# What squares of pair operators can't prove: two C–H σ bonds and one C–O σ bond of methyl vinyl ether

Methyl vinyl ether (C₃H₆O, SMILES COC=C, with its heavy atoms numbered from the left). Bond lengths in Å: C1–O 1.41; C1–H6, C1–H7 1.10. We keep 6 electrons in 6 localized RHF/6-31G orbitals, and freeze the other 26. Filled in the mean field: 1 = σ(C1–O), 2 = σ(C1–H6), 3 = σ(C1–H7). Empty: 4 = σ*(C1–O), 5 = σ*(C1–H6), 6 = σ*(C1–H7). Only the repulsion integrals that round to at least 20 millihartree in size are kept, and the mean field of the others is included in h.

H = Σ h_pq E_pq + ½ Σ (pq|rs) (E_pq E_rs − δ_qr E_ps), where E_pq = a†_p↑ a_q↑ + a†_p↓ a_q↓. It is defined by these rounded integrals, in millihartree, with h_pq = h_qp and (pq|rs) = (qp|rs) = (rs|pq). Any others are zero.
h11 = −3332, h22 = −2980, h33 = −2980, h44 = −2361, h55 = −2102, h66 = −2102, h12 = −98, h13 = −98, h14 = −232, h15 = −50, h16 = −50, h23 = −154, h24 = −75, h25 = −371, h26 = −59, h34 = −75, h35 = −59, h36 = −371, h45 = 50, h46 = 50, h56 = 34
(11|11) = 808, (11|22) = 389, (11|33) = 389, (11|44) = 687, (11|55) = 397, (11|66) = 397, (22|22) = 690, (22|33) = 409, (22|44) = 437, (22|55) = 633, (22|66) = 414, (33|33) = 690, (33|44) = 437, (33|55) = 414, (33|66) = 633, (44|44) = 660, (44|55) = 445, (44|66) = 445, (55|55) = 628, (55|66) = 418, (66|66) = 628
(14|14) = 179, (24|24) = 26, (25|25) = 158, (26|26) = 21, (34|34) = 26, (35|35) = 21, (36|36) = 158, (45|45) = 25, (46|46) = 25, (56|56) = 21
(11|14) = −106, (11|24) = 37, (11|25) = 89, (11|34) = 37, (11|36) = 89, (11|56) = −26, (22|14) = 84, (22|15) = 25, (22|23) = 20, (22|35) = 29, (22|36) = 96, (22|46) = −27, (33|14) = 84, (33|16) = 25, (33|23) = 20, (33|25) = 96, (33|26) = 29, (33|45) = −27, (44|14) = −30, (44|24) = 23, (44|25) = 109, (44|34) = 23, (44|36) = 109, (44|56) = −22, (55|14) = 83, (55|35) = 21, (55|36) = 100, (55|46) = −20, (66|14) = 83, (66|25) = 100, (66|26) = 21, (66|45) = −20
(14|25) = 35, (14|36) = 35, (24|45) = 21, (25|36) = 42, (34|46) = 21

Proved bounds are rounded outwards, and gaps and percentages come from the printed numbers. Means, estimates and other approximate numbers below are rounded one at a time, so a list of them can miss its exact total in the last digit, and one that shows as zero may just be small.

A lower bound L on the lowest energy E of 6 electrons is proved by writing H − L as a sum of squares |A|² = A†A, plus terms that vanish for 6 electrons. Suppose that each A is a linear combination of annihilators and products of two annihilators, or is the adjoint of one. These are the D and Q conditions on the two-electron density matrix. How high can L be? It can't exceed the mean of H under any linear rule for taking means that gives 1 the mean 1, those vanishing terms the mean 0, and each such square a nonnegative mean, even if no state has those means. The aim is to build such a rule by hand, with as low an energy as possible, and then to find a square of another type that rules it out.

## How pairs couple

The mean-field determinant Φ = |222000⟩ has the energy −2·3332 − 2·2980 − 2·2980 + 808 + 690 + 690 + 4·389 + 4·389 + 4·409 = −11648. Let P_pp = a_p↓ a_p↑ and P_pq = a_q↓ a_p↑ + a_p↓ a_q↑ remove singlet pairs, and let R_pq = (√2 a_q↑ a_p↑, a_q↓ a_p↑ + a_q↑ a_p↓, √2 a_q↓ a_p↓) remove a triplet pair. Write P12 for P_pq with p = 1 and q = 2, and so on. Each of these operators with p ≠ q is √2 times a normalized one.

H moves a normalized pair from the filled orbitals i, j to the empty orbitals a, b with the amplitude (ia|jb) + (ib|ja) for a singlet and (ia|jb) − (ib|ja) for a triplet, except that each doubly occupied orbital brings a factor 1/√2. Where that factor occurs once, we use 0.7, which keeps the numbers rational and just shrinks that excitation by 1%.

| singlet from | to 44 | to 45 | to 46 | to 55 | to 56 | to 66 |
| --- | --- | --- | --- | --- | --- | --- |
| 11 | 179 | 0 | 0 | 0 | 0 | 0 |
| 12 | 0 | 35 | 0 | 0 | 0 | 0 |
| 13 | 0 | 0 | 35 | 0 | 0 | 0 |
| 22 | 26 | 0 | 0 | 158 | 0 | 21 |
| 23 | 0 | 0 | 0 | 0 | 42 | 0 |
| 33 | 26 | 0 | 0 | 21 | 0 | 158 |

| triplet from | to 45 | to 46 | to 56 |
| --- | --- | --- | --- |
| 12 | 35 | 0 | 0 |
| 13 | 0 | 35 | 0 |
| 23 | 0 | 0 | 42 |

## A density matrix that no state has

In a real state, each excitation with the amplitude t has to be paid for with a probability t² of being excited. But pair operators can't tell whether several excitations share the same probability. Choose some filled orbitals and as many empty ones, and let Ω be Φ with all the electrons of the first moved into the second. Match the pairs in the first set one-to-one with those in the second, singlets with singlets and triplets with triplets, and let χ be the sum of those pair excitations of Φ, each with the sign that lowers the energy. Then take means with
ρ = (|Φ⟩⟨Φ| + t |χ⟩⟨Φ| + t |Φ⟩⟨χ| + t² |Ω⟩⟨Ω|)/(1 + t²).
With two or more orbitals in each set, this isn't a positive operator. But if A removes two electrons, with the vectors of coefficients x on the chosen filled pairs and y on the chosen empty ones, then |AΦ| ≥ |x|, |AΩ| ≥ |y| and |⟨Aχ|AΦ⟩| ≤ |x||y|. So the mean of |A|² is at least (|x| − t|y|)²/(1 + t²) ≥ 0. The same holds if A adds two, with x and y exchanged, and operators that add or remove one electron don't see χ at all. With v = −⟨χ|H|Φ⟩, which is the sum of the sizes of the matched amplitudes with each triplet counted three times, and Δ for the energy of Ω above Φ, the mean of H lies (2tv − t²Δ)/(1 + t²) below that in Φ. The best t makes this √(Δ²/4 + v²) − Δ/2. Of the choices that empty just one orbital, the table has only the main ones.

| emptied | filled | v for the best matching | Δ | lowering |
| --- | --- | --- | --- | --- |
| 1 | 4 | 179 | 2074 | 15.3 |
| 2 | 5 | 158 | 1704 | 14.5 |
| 3 | 6 | 158 | 1704 | 14.5 |
| 12 | 45 | 179 + 35 + 158 + 3·35 = 477 | 3780 | 59.3 |
| 12 | 46 | 179 + 21 = 200 | 4382 | 9.1 |
| 12 | 56 | 158 | 4686 | 5.3 |
| 13 | 45 | 179 + 21 = 200 | 4382 | 9.1 |
| 13 | 46 | 179 + 35 + 158 + 3·35 = 477 | 3780 | 59.3 |
| 13 | 56 | 158 | 4686 | 5.3 |
| 23 | 45 | 158 + 26 = 184 | 3862 | 8.7 |
| 23 | 46 | 26 + 158 = 184 | 3862 | 8.7 |
| 23 | 56 | 158 + 42 + 158 + 3·42 = 484 | 3446 | 66.7 |
| 123 | 456 | 179 + 35 + 35 + 158 + 42 + 158 + 3·35 + 3·35 + 3·42 = 943 | 5524 | 156.5 |

The best choice has Ω = |000222⟩ and
χ = (−P44†P11 − 0.5 P45†P12 − 0.5 P46†P13 − P55†P22 − 0.5 P56†P23 − P66†P33 − 0.5 R45†·R12 − 0.5 R46†·R13 − 0.5 R56†·R23) Φ.
The best t is the unrounded lowering divided by v, so take t = 0.17. The mean of H is then −11648 − 160.9764/1.0289 ≤ −11804.4, and no proof from these squares can give a higher L.

For comparison, diagonalizing gives E ≈ −11699.2, and solving the semidefinite program shows that the best such proof gives L ≈ −11815.6 (both computed, not proved). So the true correlation energy is about 51.2, these squares allow 167.6, and ρ accounts for 90% of the difference.

## Looking for a square that it makes negative

The flaw in ρ is that one rare event, Ω, supports many excitations at once. An operator that undoes one electron's excitation can see that, because it meets every pair excitation that this electron is part of. So try squares of A + Σ c B, where A is E_ia, or the spin vector S_ia = ½ a_i† σ a_a with σ the Pauli matrices, and each B is an excitation E_bj or S_bj. Here i and j are among the orbitals that Ω empties, and a and b among those that it fills. Leaving out the factor 1/(1 + t²), the mean of |E_ia|² is 2t², from Ω, that of |E_bj|² is 2, from Φ, and that of E_ia†E_bj is t m, where m = ⟨χ|E_ai E_bj|Φ⟩. Different B have no cross terms. The best coefficients are therefore c = −t m/2, and leave (2 − Σ m²/2) t². For spin vectors, with m = ⟨χ|S_ai·S_bj|Φ⟩, each 2 becomes 1.5.

| A | m | lowest mean, divided by t² |
| --- | --- | --- |
| E14 | −2 with E41, −4 with E52, −4 with E63 | −16.00 |
| E25 | −4 with E41, −2 with E52, −4 with E63 | −16.00 |
| E36 | −4 with E41, −4 with E52, −2 with E63 | −16.00 |

The lowest mean is exactly zero for the other choices of A, which are E15, E16, E24, E26, E34, E35, S14, S15, S16, S24, S25, S26, S34, S35 and S36.

So ρ fails the G condition. Take the square |E14 + 0.17 E41 + 0.34 E52 + 0.34 E63|². Its values in Φ, between Φ and χ, and in Ω are 0.5202, −3.06 and 2, so its mean is
(0.5202 − 6.12 t + 2 t²)/(1 + t²) ≈ −0.45.
A square can't have a negative mean in any state, so no state, pure or mixed, has the one- and two-electron density matrices of ρ.

## What such squares add to the proof

A square can raise L only if it is negative under every rule that reaches L, and it stays useful in a tight proof only if it is nearly zero in the true ground state. These can pull apart, so beside each of the most negative ones, up to five in all, try the same operators with the coefficients that make it smallest in the ground state. The last column is the rise in the best L when that one square is allowed too (computed, not proved).

| operator to square | mean with ρ | mean in the ground state | rise in L |
| --- | --- | --- | --- |
| E14 + 0.17 E41 + 0.34 E52 + 0.34 E63 | −0.449 | 0.412 | 9.0 |
| E14 + 0.09 E41 + 0.02 E52 + 0.02 E63 | −0.039 | 0.001 | 18.0 |
| E25 + 0.34 E41 + 0.17 E52 + 0.34 E63 | −0.449 | 0.401 | 10.8 |
| E25 + 0.02 E41 + 0.09 E52 + 0.03 E63 | −0.051 | 0.000 | 22.7 |
| E36 + 0.34 E41 + 0.34 E52 + 0.17 E63 | −0.449 | 0.401 | 10.8 |
| E36 + 0.02 E41 + 0.03 E52 + 0.09 E63 | −0.051 | 0.000 | 22.7 |

## Result

It is proved that squares of pair operators alone can't give a bound above −11804.4 for this Hamiltonian, which is about 105 millihartree below the computed E. With all the squares in the last table they would give about −11751.0, and with every square of a one-electron operator (the full G condition) about −11701.2.

# The same method for two C–H σ bonds and one C–O σ bond of methyl vinyl ether with its C1–O bond stretched to 1.80 Å

Methyl vinyl ether (C₃H₆O, SMILES COC=C, with its heavy atoms numbered from the left), with its C1–O bond stretched from 1.41 to 1.80 Å. Bond lengths in Å: C1–H6, C1–H7 1.10. We keep 6 electrons in 6 localized RHF/6-31G orbitals, and freeze the other 26. Filled in the mean field: 1 = σ(C1–O), 2 = σ(C1–H6), 3 = σ(C1–H7). Empty: 4 = σ*(C1–O), 5 = σ*(C1–H6), 6 = σ*(C1–H7). Only the repulsion integrals that round to at least 20 millihartree in size are kept, and the mean field of the others is included in h.

H = Σ h_pq E_pq + ½ Σ (pq|rs) (E_pq E_rs − δ_qr E_ps), where E_pq = a†_p↑ a_q↑ + a†_p↓ a_q↓. It is defined by these rounded integrals, in millihartree, with h_pq = h_qp and (pq|rs) = (qp|rs) = (rs|pq). Any others are zero.
h11 = −2676, h22 = −2916, h33 = −2916, h44 = −2375, h55 = −2007, h66 = −2007, h12 = −82, h13 = −82, h14 = −290, h15 = −52, h16 = −52, h23 = −162, h24 = −60, h25 = −321, h26 = −59, h34 = −60, h35 = −59, h36 = −321, h45 = −22, h46 = −22, h56 = −18
(11|11) = 661, (11|22) = 339, (11|33) = 339, (11|44) = 564, (11|55) = 334, (11|66) = 334, (22|22) = 691, (22|33) = 412, (22|44) = 427, (22|55) = 635, (22|66) = 411, (33|33) = 691, (33|44) = 427, (33|55) = 411, (33|66) = 635, (44|44) = 585, (44|55) = 421, (44|66) = 421, (55|55) = 632, (55|66) = 408, (66|66) = 632
(14|14) = 173, (24|24) = 28, (25|25) = 158, (26|26) = 20, (34|34) = 28, (35|35) = 20, (36|36) = 158, (45|45) = 24, (46|46) = 24
(11|12) = 20, (11|13) = 20, (11|14) = −109, (11|24) = 30, (11|25) = 65, (11|34) = 30, (11|36) = 65, (11|45) = 21, (11|46) = 21, (22|14) = 100, (22|15) = 26, (22|23) = 20, (22|35) = 30, (22|36) = 95, (22|46) = −27, (33|14) = 100, (33|16) = 26, (33|23) = 20, (33|25) = 95, (33|26) = 30, (33|45) = −27, (44|25) = 102, (44|36) = 102, (55|14) = 97, (55|15) = 22, (55|35) = 22, (55|36) = 97, (55|46) = −20, (66|14) = 97, (66|16) = 22, (66|25) = 97, (66|26) = 22, (66|45) = −20
(14|25) = 37, (14|36) = 37, (24|45) = 22, (25|36) = 41, (34|46) = 22

A lower bound L on the lowest energy E of 6 electrons is proved by writing H − L as a sum of squares |A|² = A†A, plus terms that vanish for 6 electrons. Suppose that each A is a linear combination of annihilators and products of two annihilators, or is the adjoint of one.

## How pairs couple

The mean-field determinant Φ = |222000⟩ has the energy −2·2676 − 2·2916 − 2·2916 + 661 + 691 + 691 + 4·339 + 4·339 + 4·412 = −10613.

| singlet from | to 44 | to 45 | to 46 | to 55 | to 56 | to 66 |
| --- | --- | --- | --- | --- | --- | --- |
| 11 | 173 | 0 | 0 | 0 | 0 | 0 |
| 12 | 0 | 37 | 0 | 0 | 0 | 0 |
| 13 | 0 | 0 | 37 | 0 | 0 | 0 |
| 22 | 28 | 0 | 0 | 158 | 0 | 20 |
| 23 | 0 | 0 | 0 | 0 | 41 | 0 |
| 33 | 28 | 0 | 0 | 20 | 0 | 158 |

| triplet from | to 45 | to 46 | to 56 |
| --- | --- | --- | --- |
| 12 | 37 | 0 | 0 |
| 13 | 0 | 37 | 0 |
| 23 | 0 | 0 | 41 |

## A density matrix that no state has

Of the choices that empty just one orbital, the table has only the main ones.

| emptied | filled | v for the best matching | Δ | lowering |
| --- | --- | --- | --- | --- |
| 1 | 4 | 173 | 1118 | 26.2 |
| 2 | 5 | 158 | 1695 | 14.6 |
| 3 | 6 | 158 | 1695 | 14.6 |
| 12 | 45 | 173 + 37 + 158 + 3·37 = 479 | 2817 | 79.2 |
| 12 | 46 | 173 + 20 = 193 | 3437 | 10.8 |
| 12 | 56 | 158 | 4168 | 6.0 |
| 13 | 45 | 173 + 20 = 193 | 3437 | 10.8 |
| 13 | 46 | 173 + 37 + 158 + 3·37 = 479 | 2817 | 79.2 |
| 13 | 56 | 158 | 4168 | 6.0 |
| 23 | 45 | 158 + 28 = 186 | 3257 | 10.6 |
| 23 | 46 | 28 + 158 = 186 | 3257 | 10.6 |
| 23 | 56 | 158 + 41 + 158 + 3·41 = 480 | 3462 | 65.3 |
| 123 | 456 | 173 + 37 + 37 + 158 + 41 + 158 + 3·37 + 3·37 + 3·41 = 949 | 4588 | 188.5 |

The best choice has Ω = |000222⟩ and
χ = (−P44†P11 − 0.5 P45†P12 − 0.5 P46†P13 − P55†P22 − 0.5 P56†P23 − P66†P33 − 0.5 R45†·R12 − 0.5 R46†·R13 − 0.5 R56†·R23) Φ.
The best t is the unrounded lowering divided by v, so take t = 0.2. The mean of H is then −10613 − 196.08/1.04 ≤ −10801.5, and no proof from these squares can give a higher L.

For comparison, diagonalizing gives E ≈ −10677.5, and solving the semidefinite program shows that the best such proof gives L ≈ −10813.9 (both computed, not proved). So the true correlation energy is about 64.5, these squares allow 200.9, and ρ accounts for 91% of the difference.

## Looking for a square that it makes negative

| A | m | lowest mean, divided by t² |
| --- | --- | --- |
| E14 | −2 with E41, −4 with E52, −4 with E63 | −16.00 |
| E25 | −4 with E41, −2 with E52, −4 with E63 | −16.00 |
| E36 | −4 with E41, −4 with E52, −2 with E63 | −16.00 |

The lowest mean is exactly zero for the other choices of A, which are E15, E16, E24, E26, E34, E35, S14, S15, S16, S24, S25, S26, S34, S35 and S36.

So ρ fails the G condition. Take the square |E14 + 0.2 E41 + 0.4 E52 + 0.4 E63|². Its values in Φ, between Φ and χ, and in Ω are 0.72, −3.6 and 2, so its mean is
(0.72 − 7.2 t + 2 t²)/(1 + t²) ≈ −0.62.
A square can't have a negative mean in any state, so no state, pure or mixed, has the one- and two-electron density matrices of ρ.

## What such squares add to the proof

The last column is the rise in the best L when that one square is allowed too (computed, not proved).

| operator to square | mean with ρ | mean in the ground state | rise in L |
| --- | --- | --- | --- |
| E14 + 0.2 E41 + 0.4 E52 + 0.4 E63 | −0.615 | 0.556 | 14.7 |
| E14 + 0.16 E41 + 0.03 E52 + 0.03 E63 | −0.086 | 0.004 | 14.3 |
| E25 + 0.4 E41 + 0.2 E52 + 0.4 E63 | −0.615 | 0.567 | 18.0 |
| E25 + 0.03 E41 + 0.09 E52 + 0.03 E63 | −0.066 | 0.000 | 24.4 |
| E36 + 0.4 E41 + 0.4 E52 + 0.2 E63 | −0.615 | 0.567 | 18.0 |
| E36 + 0.03 E41 + 0.03 E52 + 0.09 E63 | −0.066 | 0.000 | 24.4 |

## Result

It is proved that squares of pair operators alone can't give a bound above −10801.5 for this Hamiltonian, which is about 124 millihartree below the computed E. With all the squares in the last table they would give about −10749.6, and with every square of a one-electron operator (the full G condition) about −10680.4.

# The same method for two C–H σ bonds and one C–O σ bond of methyl vinyl ether with its C1–O bond stretched to 2.45 Å

Methyl vinyl ether (C₃H₆O, SMILES COC=C, with its heavy atoms numbered from the left), with its C1–O bond stretched from 1.41 to 2.45 Å. Bond lengths in Å: C1–H6, C1–H7 1.10. We keep 6 electrons in 6 localized RHF/6-31G orbitals, and freeze the other 26. Filled in the mean field: 1 = σ(C1–O), 2 = σ(C1–H6), 3 = σ(C1–H7). Empty: 4 = σ*(C1–O), 5 = σ*(C1–H6), 6 = σ*(C1–H7). Only the repulsion integrals that round to at least 20 millihartree in size are kept, and the mean field of the others is included in h.

H = Σ h_pq E_pq + ½ Σ (pq|rs) (E_pq E_rs − δ_qr E_ps), where E_pq = a†_p↑ a_q↑ + a†_p↓ a_q↓. It is defined by these rounded integrals, in millihartree, with h_pq = h_qp and (pq|rs) = (qp|rs) = (rs|pq). Any others are zero.
h11 = −2088, h22 = −2833, h33 = −2833, h44 = −2280, h55 = −1910, h66 = −1910, h12 = −20, h13 = −20, h14 = −339, h15 = −50, h16 = −50, h23 = −123, h25 = −275, h26 = −59, h35 = −59, h36 = −275, h45 = −8, h46 = −8, h56 = −19
(11|11) = 551, (11|22) = 274, (11|33) = 274, (11|44) = 438, (11|55) = 266, (11|66) = 266, (22|22) = 693, (22|33) = 415, (22|44) = 419, (22|55) = 636, (22|66) = 408, (33|33) = 693, (33|44) = 419, (33|55) = 408, (33|66) = 636, (44|44) = 514, (44|55) = 404, (44|66) = 404, (55|55) = 634, (55|66) = 400, (66|66) = 634
(14|14) = 163, (24|24) = 31, (25|25) = 159, (26|26) = 20, (34|34) = 31, (35|35) = 20, (36|36) = 159, (45|45) = 23, (46|46) = 23
(11|14) = −121, (11|25) = 43, (11|36) = 43, (22|14) = 115, (22|15) = 25, (22|35) = 30, (22|36) = 95, (22|46) = −25, (33|14) = 115, (33|16) = 25, (33|25) = 95, (33|26) = 30, (33|45) = −25, (44|14) = 39, (44|25) = 97, (44|36) = 97, (55|14) = 109, (55|15) = 24, (55|25) = −25, (55|35) = 23, (55|36) = 94, (55|46) = −20, (66|14) = 109, (66|16) = 24, (66|25) = 94, (66|26) = 23, (66|36) = −25, (66|45) = −20
(14|25) = 37, (14|36) = 37, (24|45) = 23, (25|36) = 41, (34|46) = 23

A lower bound L on the lowest energy E of 6 electrons is proved by writing H − L as a sum of squares |A|² = A†A, plus terms that vanish for 6 electrons. Suppose that each A is a linear combination of annihilators and products of two annihilators, or is the adjoint of one.

## How pairs couple

The mean-field determinant Φ = |222000⟩ has the energy −2·2088 − 2·2833 − 2·2833 + 551 + 693 + 693 + 4·274 + 4·274 + 4·415 = −9719.

| singlet from | to 44 | to 45 | to 46 | to 55 | to 56 | to 66 |
| --- | --- | --- | --- | --- | --- | --- |
| 11 | 163 | 0 | 0 | 0 | 0 | 0 |
| 12 | 0 | 37 | 0 | 0 | 0 | 0 |
| 13 | 0 | 0 | 37 | 0 | 0 | 0 |
| 22 | 31 | 0 | 0 | 159 | 0 | 20 |
| 23 | 0 | 0 | 0 | 0 | 41 | 0 |
| 33 | 31 | 0 | 0 | 20 | 0 | 159 |

| triplet from | to 45 | to 46 | to 56 |
| --- | --- | --- | --- |
| 12 | 37 | 0 | 0 |
| 13 | 0 | 37 | 0 |
| 23 | 0 | 0 | 41 |

## A density matrix that no state has

Of the choices that empty just one orbital, the table has only the main ones.

| emptied | filled | v for the best matching | Δ | lowering |
| --- | --- | --- | --- | --- |
| 1 | 4 | 163 | 615 | 40.5 |
| 2 | 5 | 159 | 1687 | 14.9 |
| 3 | 6 | 159 | 1687 | 14.9 |
| 12 | 45 | 163 + 37 + 159 + 3·37 = 470 | 2290 | 92.7 |
| 12 | 46 | 163 + 20 = 183 | 2924 | 11.4 |
| 12 | 56 | 159 | 3792 | 6.7 |
| 13 | 45 | 163 + 20 = 183 | 2924 | 11.4 |
| 13 | 46 | 163 + 37 + 159 + 3·37 = 470 | 2290 | 92.7 |
| 13 | 56 | 159 | 3792 | 6.7 |
| 23 | 45 | 159 + 31 = 190 | 2922 | 12.3 |
| 23 | 46 | 31 + 159 = 190 | 2922 | 12.3 |
| 23 | 56 | 159 + 41 + 159 + 3·41 = 482 | 3450 | 66.1 |
| 123 | 456 | 163 + 37 + 37 + 159 + 41 + 159 + 3·37 + 3·37 + 3·41 = 941 | 4041 | 208.4 |

The best choice has Ω = |000222⟩ and
χ = (−P44†P11 − 0.5 P45†P12 − 0.5 P46†P13 − P55†P22 − 0.5 P56†P23 − P66†P33 − 0.5 R45†·R12 − 0.5 R46†·R13 − 0.5 R56†·R23) Φ.
The best t is the unrounded lowering divided by v, so take t = 0.22. The mean of H is then −9719 − 218.4556/1.0484 ≤ −9927.3, and no proof from these squares can give a higher L.

For comparison, diagonalizing gives E ≈ −9808.6, and solving the semidefinite program shows that the best such proof gives L ≈ −9960.6 (both computed, not proved). So the true correlation energy is about 89.6, these squares allow 241.6, and ρ accounts for 78% of the difference.

## Looking for a square that it makes negative

| A | m | lowest mean, divided by t² |
| --- | --- | --- |
| E14 | −2 with E41, −4 with E52, −4 with E63 | −16.00 |
| E25 | −4 with E41, −2 with E52, −4 with E63 | −16.00 |
| E36 | −4 with E41, −4 with E52, −2 with E63 | −16.00 |

The lowest mean is exactly zero for the other choices of A, which are E15, E16, E24, E26, E34, E35, S14, S15, S16, S24, S25, S26, S34, S35 and S36.

So ρ fails the G condition. Take the square |E14 + 0.22 E41 + 0.44 E52 + 0.44 E63|². Its values in Φ, between Φ and χ, and in Ω are 0.8712, −3.96 and 2, so its mean is
(0.8712 − 7.92 t + 2 t²)/(1 + t²) ≈ −0.74.
A square can't have a negative mean in any state, so no state, pure or mixed, has the one- and two-electron density matrices of ρ.

## What such squares add to the proof

The last column is the rise in the best L when that one square is allowed too (computed, not proved).

| operator to square | mean with ρ | mean in the ground state | rise in L |
| --- | --- | --- | --- |
| E14 + 0.22 E41 + 0.44 E52 + 0.44 E63 | −0.739 | 0.746 | 8.0 |
| E14 + 0.3 E41 + 0.03 E52 + 0.03 E63 | −0.085 | 0.066 | 0.0 |
| E25 + 0.44 E41 + 0.22 E52 + 0.44 E63 | −0.739 | 0.680 | 19.5 |
| E25 + 0.03 E41 + 0.09 E52 + 0.03 E63 | −0.065 | 0.002 | 7.7 |
| E36 + 0.44 E41 + 0.44 E52 + 0.22 E63 | −0.739 | 0.680 | 19.5 |
| E36 + 0.03 E41 + 0.03 E52 + 0.09 E63 | −0.065 | 0.002 | 7.7 |

## Result

It is proved that squares of pair operators alone can't give a bound above −9927.3 for this Hamiltonian, which is about 119 millihartree below the computed E. With all the squares in the last table they would give about −9926.1, and with every square of a one-electron operator (the full G condition) about −9812.6.